A donor in an oblate valley and a magnetic field

The masses along x, y and z are 1, 1 and 0.5. In effective atomic units H = ½(p_x + A_x)² + ½(p_y + A_y)² + p_z² − 1/r, with A = 0.1(−y, x, 0) for a field B = 0.2. Enclose E, the second level with L_z = m = −1 and odd parity under z → −z, in the 3D continuum.

Bounds are rounded outwards (lower ones down, upper ones up). Gaps and percentages come from the printed numbers.

Without the attraction the spectrum starts at E₀ = 0.1, the lowest Landau level.

Lowering every inverse mass to 1 and dropping the harmonic term leaves a Coulomb level with n = 4, so E ≥ −1/(2·1·4²) − 0.1 ≥ −0.13125.

To prove E ≥ ε, show that H − ε has at most one negative eigenvalue. For a share t of the kinetic energy, write H − ε = [t(p² + λ²)/2 − 1/r] + W. The bracket is diagonal in the Sturmians, which are Coulomb functions with the common exponent λ and ⟨1/r⟩ = 1. Its entries are tλn − 1, with n = radial nodes + ℓ + 1, so only the first few are negative. W is a sum of squares ‖Xψ‖². Projecting each Xψ on a few Sturmians can only lower it, and leaves a finite matrix (Bazley–Fox).

Take t = 1, λ = 0.15 and ε = −0.11126, so that W = 0.005(x² + y²) + 0.5p_z² + 0.00001. Drop the last term, which is positive. Let c₁ to c₈ be ψ's coefficients on (nℓ) = 3d, 4d, 5d, 5g, 6d, 6g, 7d, 7g. The bracket is nonnegative on all others, and on these it gives
  −0.55c₁² − 0.4c₂² − 0.25c₃² − 0.25c₄² − 0.1c₅² − 0.1c₆² + 0.05c₇² + 0.05c₈².
Projected on n ≤ 5, the term in x² + y² adds
  35.56(c₁ − (√6/2)c₂ + (√21/7)c₃ − (5√14/28)c₄ − (√14/28)c₅ + (√35/28)c₆)²
  + 53.33(c₂ − (3√14/7)c₃ + (5√21/63)c₄ + (3√21/14)c₅ − 0.7476c₆ − (√21/21)c₇ + 0.2697c₈)²
  + 23.11(c₃ − (31√6/52)c₅ + (3√6/13)c₇)²
  + 26.75(c₄ − (7√10/26)c₆ + (2√55/65)c₈)²
  + 5.385(c₅ − (2/3)c₇)²
  + 17.24(c₆ − (√22/11)c₈)².
The term in p_z² adds
  0.09500(c₁ + (17√6/114)c₂ − 0.1149c₃ − 0.7033c₄ − (2√14/133)c₅ − (5√35/133)c₆)²
  + 0.1007(c₂ + (9√14/119)c₃ + (2√21/357)c₄ − (4√21/119)c₅ − 0.6089c₆)²
  + 0.06807(c₃ + (√6/27)c₄ + (√6/4)c₅ + (2√15/27)c₆)²
  + 0.04167(c₄ + (√10/10)c₆)²
  + 0.03750(c₅)²
  + 0.03750(c₆)².
The sum has the diagonal 35.1, 106, 175, 49.5, 107, 68.0, 12.4, 8.46. Eliminating c₈ down to c₁ gives the pivots 8.46, 11.2, 3.81, 8.49, 2.37, 4.69, 2.39, −0.171. With only one negative pivot, E ≥ −0.11126.

Now every square is projected on n ≤ N + 1 and ℓ ≤ max ℓ + 1. The upper bound is Rayleigh–Ritz's on n ≤ N, with its own λ, and both are checked in interval arithmetic.
N | max ℓ | functions | λ | t | lower | upper | gap/binding | seconds, given λ
4 | 3 | 2 | 0.65 | 0.22 | 0.009 | 0.31 | 7.8 | 0.07
5 | 4 | 4 | 0.65 | 0.2 | 0.017 | 0.22 | 5.2 | 0.06
7 | 6 | 9 | 0.65 | 0.152 | 0.037 | 0.136 | 2.6 | 0.07
9 | 8 | 16 | 0.65 | 0.126 | 0.048 | 0.101 | 1.4 | 0.1
12 | 11 | 30 | 0.65 | 0.105 | 0.0567 | 0.084 | 0.71 | 0.08
16 | 15 | 56 | 0.65 | 0.098 | 0.0594 | 0.0692 | 0.25 | 0.08
22 | 19 | 108 | 0.8 | 0.075 | 0.06072 | 0.0642 | 0.090 | 0.1
30 | 23 | 198 | 1 | 0.055 | 0.06111 | 0.0624 | 0.033 | 0.2
42 | 29 | 378 | 1.2 | 0.042 | 0.061235 | 0.06149 | 0.0066 | 0.4
57 | 37 | 684 | 1.5 | 0.029 | 0.061254 | 0.061283 | 7.5e-4 | 1
The binding energy obeys 0.038717 ≤ E₀ − E ≤ 0.038746, and relative gaps use its lower end. The earlier lower bounds fall short of the best upper one by 497% (heaviest mass) and 446% (the worked projection).

At N = 30 and ε = 0.06111, W = 0.4725|p_x − ip_y − 0.1i(x − iy)|² + 0.000275(x² + y²) + 0.9725p_z² + 0.00039. Without the term in |p_x − ip_y − 0.1i(x − iy)|², the bound is 0.010; without x² + y², the bound is 0.0557; without p_z², the bound is −0.10.

Keeping only the lowest angular momenta, at N = 30 and the same λ, with t searched afresh:
max ℓ | its weight in ψ at N = 57 (uncertified) | lower | upper
2 | 0.1387 | −0.006 | 0.25
4 | 0.1579 | 0.021 | 0.17
6 | 0.2114 | 0.036 | 0.124
8 | 0.1846 | 0.046 | 0.098
10 | 0.1287 | 0.0530 | 0.083

The best Ritz function's moments (uncertified) are ⟨1/r⟩ ≈ 0.0666, ⟨x² + y²⟩ ≈ 19.5, ⟨z²⟩ ≈ 402, ⟨p_x² + p_y²⟩ ≈ 0.207 and ⟨p_z²⟩ ≈ 0.0271.

Other levels, bounded the same way:
sector | level | lower | upper | level − E ≥ | ≤
m = 0, even in z | 1 | −0.378193 | −0.378181 | −0.439476 | −0.439435
m = 0, odd in z | 1 | −0.027138 | −0.027137 | −0.088421 | −0.088391
m = −1, even in z | 1 | −0.124247 | −0.124239 | −0.185530 | −0.185493
m = −1, odd in z | 1 | 0.001255 | 0.001263 | −0.060028 | −0.059991

Varying B:
B | E₀ | binding at least | at most
0.06 | 0.03 | 0.032496 | 0.032497
0.14 | 0.07 | 0.036727 | 0.036784
0.2 | 0.1 | 0.038717 | 0.038746
0.28 | 0.14 | 0.03986 | 0.04069